Comparing two shapes by bounds, starting from 5 electrons in 5 orbitals of CoOH⁻

CoOH⁻. It lies in the xy plane. Bond lengths in Å: O–H 0.96. We keep 5 electrons in 5 localized ROHF/def2-SVP orbitals of the quartet, and freeze the other 32. Filled in the mean field: 1 = σ(O–H). Half filled: 2 = dxy(Co), 3 = d(Co), 4 = d′(Co). Empty: 5 = σ*(O–H).
H = Σ h_pq E_pq + ½ Σ (pq|rs) (E_pq E_rs − δ_qr E_ps), where E_pq = a†_p↑ a_q↑ + a†_p↓ a_q↓. It is defined by these rounded integrals, in millihartree, with h_pq = h_qp and (pq|rs) = (qp|rs) = (rs|pq). Any others are small, and are set to zero.
h11 = −2250, h22 = −2752, h33 = −2710, h44 = −2615, h55 = −1132, h12 = 48, h13 = −35, h14 = −42, h15 = −190, h23 = −2, h24 = −2, h25 = −27, h34 = −10, h45 = 9
(11|11) = 821, (11|22) = 251, (11|33) = 247, (11|44) = 248, (11|55) = 709, (22|22) = 987, (22|33) = 929, (22|44) = 891, (22|55) = 239, (33|33) = 965, (33|44) = 877, (33|55) = 235, (44|44) = 957, (44|55) = 235, (55|55) = 683
(12|12) = 3, (15|15) = 181, (23|23) = 24, (24|24) = 41, (25|25) = 2, (34|34) = 44
(11|12) = 25, (11|13) = −5, (11|14) = −7, (11|15) = 92, (11|25) = −7, (11|34) = 6, (11|35) = 5, (11|45) = 8, (22|12) = −26, (22|13) = 13, (22|14) = 16, (22|15) = 33, (22|25) = 23, (22|34) = 5, (22|35) = −5, (22|45) = −12, (33|12) = −24, (33|13) = 14, (33|14) = 16, (33|15) = 32, (33|25) = 21, (33|34) = −10, (33|35) = −4, (33|45) = −12, (44|12) = −23, (44|13) = 13, (44|14) = 17, (44|15) = 33, (44|25) = 20, (44|34) = −10, (44|35) = −5, (44|45) = −13, (55|12) = 22, (55|13) = −6, (55|14) = −8, (55|15) = 40, (55|25) = −9, (55|34) = 5, (55|35) = 5, (55|45) = 9
(12|15) = −2, (13|15) = 2, (14|15) = 3, (15|25) = 10, (15|34) = 2, (15|35) = −4, (15|45) = −5, (23|24) = −8

H′ is for the same electrons at another shape. CoOH⁻, with its O–H bond stretched from 0.96 to 1.10 Å. It lies in the xy plane. The orbitals are named as before.
H′ has the same form, plus the constant −353 for the change in the energy of the nuclei and frozen electrons:
h11 = −2018, h22 = −2747, h33 = −2706, h44 = −2611, h55 = −1183, h12 = 67, h13 = −45, h14 = −54, h15 = −190, h23 = −2, h24 = −2, h25 = −36, h34 = −9, h35 = 4, h45 = 15
(11|11) = 732, (11|22) = 249, (11|33) = 245, (11|44) = 246, (11|55) = 664, (22|22) = 986, (22|33) = 928, (22|44) = 891, (22|55) = 238, (33|33) = 965, (33|44) = 877, (33|55) = 234, (44|44) = 957, (44|55) = 235, (55|55) = 662
(12|12) = 3, (14|14) = 2, (15|15) = 186, (23|23) = 24, (24|24) = 41, (25|25) = 2, (34|34) = 44
(11|12) = 24, (11|13) = −5, (11|14) = −7, (11|15) = 78, (11|25) = −8, (11|34) = 6, (11|35) = 6, (11|45) = 10, (22|12) = −32, (22|13) = 17, (22|14) = 20, (22|15) = 37, (22|25) = 28, (22|34) = 5, (22|35) = −7, (22|45) = −16, (33|12) = −30, (33|13) = 17, (33|14) = 19, (33|15) = 37, (33|25) = 26, (33|34) = −10, (33|35) = −7, (33|45) = −16, (44|12) = −29, (44|13) = 16, (44|14) = 21, (44|15) = 37, (44|25) = 25, (44|34) = −10, (44|35) = −7, (44|45) = −17, (55|12) = 22, (55|13) = −6, (55|14) = −8, (55|15) = 37, (55|25) = −11, (55|34) = 5, (55|35) = 6, (55|45) = 10
(12|15) = −4, (12|25) = −2, (12|45) = 2, (13|15) = 2, (14|15) = 4, (14|24) = −2, (15|25) = 11, (15|34) = 2, (15|35) = −5, (15|45) = −6, (23|24) = −8, (24|45) = 2

Which shape has the lower quartet level? Prove the answer, and then bound the difference from both sides. The answer is for these Hamiltonians, not the real molecule. The exact low levels and their states were computed first, by diagonalization. No proof relies on them, but they were used to pose the problem, and help to choose where to start, which bounds to try or keep and when to stop. A ket such as |uuduu⟩ is the normalized, spin-adapted configuration with those occupations n1, n2, …, where u and d are single electrons that raise and lower the running spin by ½ (Condon–Shortley phases, creators in orbital order). Numbers are shown rounded, so 0.00 need not be exactly zero, and bounds are rounded outwards. Any number whose inputs aren't all shown comes from unrounded values, and a list of the lowest or largest may stop within a tie.

Setting up
E₁ ≤ E₂ ≤ … are the levels of H on the 24 quartet configurations of 5 electrons.
Measure energies from ⟨2uuu0|H|2uuu0⟩ = −7679. The mean field of |2uuu0⟩, F_pq = h_pq + Σ_r n_r [(pq|rr) − ½(pr|rq)], has F11 = −684.5, F22 = 28, F33 = 38.5, F44 = 85, F55 = 813, F12 = 13, F14 = −8.5, F25 = 13.5 and F45 = −8.5, with the rest at most 7 in size.
The lowest diagonal energies:
  |2uuu0⟩ at 0
  ⟨uuduu|H|uuduu⟩ = F55 − F11 − (11|55) − ½(12|12) + (1/6)(15|15) + 1.5(23|23) + (1/6)(24|24) − ⅓(25|25) + ⅔(34|34) = 813 + 684.5 − 709 − ½·3 + (1/6)·181 + 1.5·24 + (1/6)·41 − ⅓·2 + ⅔·44 = 888.7 (σ → σ*)
  |u2u0u⟩ at 889, |u20uu⟩ at 892
E′₁ ≤ E′₂ ≤ … are the levels of H′ on the 24 quartet configurations of 5 electrons. In the working for a level of H′, every H and integral refers to H′. The mean field of |2uuu0⟩ in H′ has F11 = −548.5, F22 = 27.5, F33 = 37.5, F44 = 83, F55 = 665, F12 = 17, F13 = −8.5, F14 = −11.5, F25 = 16 and F45 = −9.5, with the rest at most 3.5 in size.
The lowest diagonal energies:
  |2uuu0⟩ at 20, |u2u0u⟩ at 669, |uuduu⟩ at 670, |u20uu⟩ at 673, |uu20u⟩ at 681

Second-order estimates
A configuration with coupling r that lies Δ higher should lower a state by the gain √(Δ²/4 + r²) − Δ/2 ≈ r²/Δ. Summed gains steer the work but prove nothing:
  E₁ from |2uuu0⟩: 0 − 16 for |0uuu2⟩ (r = 181, Δ = 2025) − 0.049 for |u0uu2⟩ (r = −10, Δ = 2028) − 0.013 for |uuu02⟩ (r = 5, Δ = 1969) − 0.028 for the rest = −16
  E′₁ from |2uuu0⟩: 20 − 22 for |0uuu2⟩ (r = 186, Δ = 1537) − 0.072 for |u0uu2⟩ (r = −11, Δ = 1669) − 0.022 for |uuu02⟩ (r = 6, Δ = 1610) − 0.055 for the rest = −2

So try to prove E′₁ − E₁ > 0, which takes a lower bound on E′₁ and an upper bound on E₁.

A trial state for E₁
Let ψ be the normalized lowest state in a trial space of selected configurations, with the mean μ (an upper bound), the residual r = (H − μ)ψ and the variance σ² = |r|². Select |2uuu0⟩. Then μ = 0.0 and σ² = 32930. Each addition cancels its share of σ², but brings new residuals.
Candidates to add:
  |0uuu2⟩ (σ² → σ*²): r = 181, Δ = 2025, gain 16, share 99.5%
Add it. Then μ = −16.05 and σ² = 350. Onsager's argument, a short sum of squares and a polynomial in the occupations were tried for a direct bound on E′₁, without success.

A lower bound on E′₂
Bounds on E′₂, E′₃, E′₄ and E′₅ were sought with 316 choices of the squares to drop, and the one below was picked for a wide gap, favouring fewer states to follow. For any occupations ν, put ρ_pp = n_p − ν_p and, for p < q, ρ_pq = E_pq + E_qp. With a and b running over these pairs, H = c + Σ u_a ρ_a + W, where W = ½ Σ (a|b) ρ_a ρ_b and u_pq = h_pq + Σ_r [ν_r (pq|rr) − ½(pr|rq)]. Any part of W with a positive definite matrix is a sum of squares and can be dropped, as in Onsager's argument.
Take ν from |2uuu0⟩, so that u_pq = F_pq + ½ Σ_r (ν_r − 1)(pr|rq):
  u11 = −548.5 + ½(732 − 186) = −275.5
  u22 = 27.5 + ½(3 − 2) = 28
  u44 = 83 + ½(2) = 84
  u55 = 665 + ½(186 − 662) = 427
  u15 = 0 + ½(78 − 37) = 20.5
  u33 = 37.5, u12 = 23.5, u13 = −8.5, u14 = −12, u23 = −2, u24 = −2, u25 = 19.5, u34 = 2, u35 = −5.5, u45 = −12.5
There W has the mean ½ Σ (pq|pq)⟨ρ_pq²⟩ = ½·3 + ½·2 + 186 + ½·2 = 189.5, so c = −169.5.
For a diagonal bound, keep back C = ½κ Σ (pp|qq) ρ_pp ρ_qq − ½η Σ ρ_pp² from W, and borrow ½ε ρ_pq² for each p < q, with ε large enough that the rest is positive definite given Σ ρ_pp = 0. Since ρ_pq is at most m = 2 − |n_p + n_q − 2| in size, H is at least the diagonal B = c + Σ u_pp ρ_pp + C − Σ |u_pq| m − ½ε Σ m². With κ = 0.5 and η = 0, an exact check allows ε = 9, and B is lowest in this sector for these occupations:
  21110, one quartet: −169.5 + 0 + 0 − 134.5 − 99 = −403
  11111, four quartets: −169.5 + 702.5 + 16.5 − 216 − 180 = 153.5
  12110, one quartet: −169.5 + 303.5 + 305 − 150 − 99 = 190
So E′₁ ≥ −403 and E′₂ ≥ 153.

A trial state for E′₁
Select |2uuu0⟩. Then μ = 20.0 and σ² = 34800. If the first level is E and the second is at least β > μ, then ⟨(H − E)(H − β)⟩ ≥ 0 gives Temple's bound E ≥ μ − σ²/(β − μ), whose last term is the loss. With β = 153, E′₁ ≥ 20.0 − 34800/133 = −242.

Now E′₁ − E₁ ≥ −242 + 16 = −226. To second order E′₁ ≈ −2 and E₁ ≈ −16.25, which are 240 and 0.25 from their bounds.

Improving the trial state for E′₁
With g = β − μ, Temple's bound should rise by σ²/g − (σ² − r²)/(g + gain) − gain, so the gain itself helps while the variance that is left is above g(g + gain), and hurts after that.
Candidates to add:
  |0uuu2⟩ (σ² → σ*²): r = 186, Δ = 1537, gain 22, rise 238
Add it. Then μ = −2.19 and σ² = 567. So E′₁ ≥ −2.188 − 567/155 = −5.85.

Hence E′₁ − E₁ ≥ −5.85 + 16 = 10.15, which is above 0. The first shape is lower.

A lower bound on E₂
Bounds on E₂, E₃, E₄ and E₅ were sought with 418 choices of the squares to drop, and the one below was picked for a wide gap, favouring fewer states to follow.
Take ν from |2uuu0⟩, so that u_pq = F_pq + ½ Σ_r (ν_r − 1)(pr|rq):
  u11 = −684.5 + ½(821 − 181) = −364.5
  u22 = 28 + ½(3 − 2) = 28.5
  u55 = 813 + ½(181 − 683) = 562
  u15 = 0 + ½(92 − 40) = 26
  u33 = 38.5, u44 = 85, u12 = 20.5, u13 = −7.5, u14 = −9.5, u23 = −2, u24 = −2, u25 = 17, u34 = 1, u35 = −5.5, u45 = −11.5
There W has the mean ½ Σ (pq|pq)⟨ρ_pq²⟩ = ½·3 + 181 + ½·2 = 183.5, so c = −183.5. With κ = 0.5 and η = 0, an exact check allows ε = 7.5, and B is lowest in this sector for these occupations:
  21110, one quartet: −183.5 + 0 + 0 − 133.5 − 82.5 = −399.5
  12110, one quartet: −183.5 + 393 + 326.5 − 137.5 − 82.5 = 316
  11210, one quartet: −183.5 + 403 + 323 − 140 − 82.5 = 320
So E₁ ≥ −400 and E₂ ≥ 316. With β = 316, E₁ ≥ −16.05 − 350/332 = −17.11. From here, aim for a window of at most 0.2 on E′₁ − E₁.

Now E′₁ − E₁ lies in [10.2, 14.93], whose width has 3.67 from E′₁ and 1.06 from E₁.

Improving the trial state for E′₁
Candidates to add:
  |uuuud⟩: r = −0.118·45 + 0.993·1.1 = −4.2, Δ = 803, gain 0.022, share 3%
  |uduuu⟩: r = −0.12·31 − 0.993·2.1 = −5.8, Δ = 702, gain 0.048, share 6%
  |uuu02⟩ (σ d′(Co) → σ*²): r = 0.993·6 + 0.118·25 = 8.9, Δ = 1632, gain 0.049, share 14%
  |uu0u2⟩ (σ d(Co) → σ*²): r = −0.993·5 − 0.12·19 = −7.2, Δ = 1674, gain 0.031, share 9%
  |u0uu2⟩ (σ dxy(Co) → σ*²): r = −0.993·11 − 0.12·43 = −16, Δ = 1691, gain 0.15, share 45%
  |02uuu⟩ (σ² → dxy(Co) σ*): r = 0.993·4 + 0.12·32 = 7.8, Δ = 1669, gain 0.036, share 11%
  |0uu2u⟩ (σ² → d′(Co) σ*): r = −0.993·4 − 0.118·24 = −6.8, Δ = 1722, gain 0.027, share 8%
This step's goal is to bring the window on E′₁ below 0.092. Steps of up to six configurations were tried, but the best of each size falls short of that, so settle for a smaller one. Add all but |uuuud⟩ and |uduuu⟩, the best five of these for the window. Then μ = −2.49 and σ² = 72.9. So E′₁ ≥ −2.485 − 72.9/155 = −2.96. Choosing by gain gives μ = −2.50, σ² = 77.9, E′₁ ≥ −3.01.

Now E′₁ − E₁ lies in [13.09, 14.63], whose width has 0.48 from E′₁ and 1.06 from E₁.

Improving the trial state for E₁
Candidates to add:
  |uuuud⟩: r = −0.08833·58.14 = −5.14, Δ = 1031, gain 0.026, share 8%
  |uduuu⟩: r = −0.0883·36.8 = −3.25, Δ = 932, gain 0.011, share 3%
  |uuu02⟩ (σ d′(Co) → σ*²): r = 0.996·5 + 0.08833·21 = 6.835, Δ = 1985, gain 0.0235, share 13%
  |uu0u2⟩ (σ d(Co) → σ*²): r = −0.996·4 − 0.088·17 = −5.5, Δ = 2026, gain 0.015, share 9%
  |u0uu2⟩ (σ dxy(Co) → σ*²): r = −0.996·10 − 0.0883·35 = −13.05, Δ = 2044, gain 0.083, share 49%
  |02uuu⟩: r = 0.08833·28 + 0.996·2 = 4.47, Δ = 2075, gain 0.0096, share 6%
  |0u2uu⟩: r = 0.996·2 + 0.0883·9 = 2.79, Δ = 2077, gain 0.0037, share 2%
  |0uu2u⟩: r = −0.996·3 − 0.088·19 = −4.7, Δ = 2126, gain 0.010, share 6%
This step's goal is to bring the window on E₁ below 0.092. Steps of fewer configurations were tried first, but the best of each size falls short of that. Add all but |uduuu⟩ and |0u2uu⟩, the best six of these for the window. Then μ = −16.219 and σ² = 28.5. So E₁ ≥ −16.2192 − 28.5/332 = −16.306. Choosing by gain gives μ = −16.2163, σ² = 42.8, E₁ ≥ −16.346.

Now E′₁ − E₁ lies in [13.259, 13.826], whose width has 0.48 from E′₁ and 0.087 from E₁.

Improving the trial state for E′₁
The largest |r| are 5.7 on |uduuu⟩, 4.3 on |uuuud⟩ and 3.4 on |0u2uu⟩. Totals above each cut:
  above 5: one configuration, gain 0.046, share 45%
  above 3: three configurations, gain 0.076, share 86%
  above 1: seven configurations, gain 0.089, share 99%
  above 0.5: 10 configurations, gain 0.090, share 99.9%
This step's goal is to bring the window on E′₁ below 0.1. Of the cuts on |r| that were tried (5, 3 and 1), take the highest that meets the goal. Add all above 3, which takes the trial space from seven to 10 configurations. Then μ = −2.551 and σ² = 9.56. So E′₁ ≥ −2.5509 − 9.56/156 = −2.613.

Result
E′₁ lies in [−2.613, −2.55] and E₁ lies in [−16.306, −16.219]. So the change in energy, E′₁ − E₁, is between −2.613 + 16.219 = 13.606 and −2.55 + 16.306 = 13.756, or in [35.72, 36.12] kJ/mol. Diagonalization gives E′₁ − E₁ = 13.681 (computed). The diagonal energies of |2uuu0⟩ in H′ and |2uuu0⟩ in H alone give 20, which is too high by at least 6. The trial means for E′₁ and E₁ are 0.013 and 0.026 too high, so their difference is off by 0.013. Separate bounds can't use that cancellation, and their widths add up to 0.15.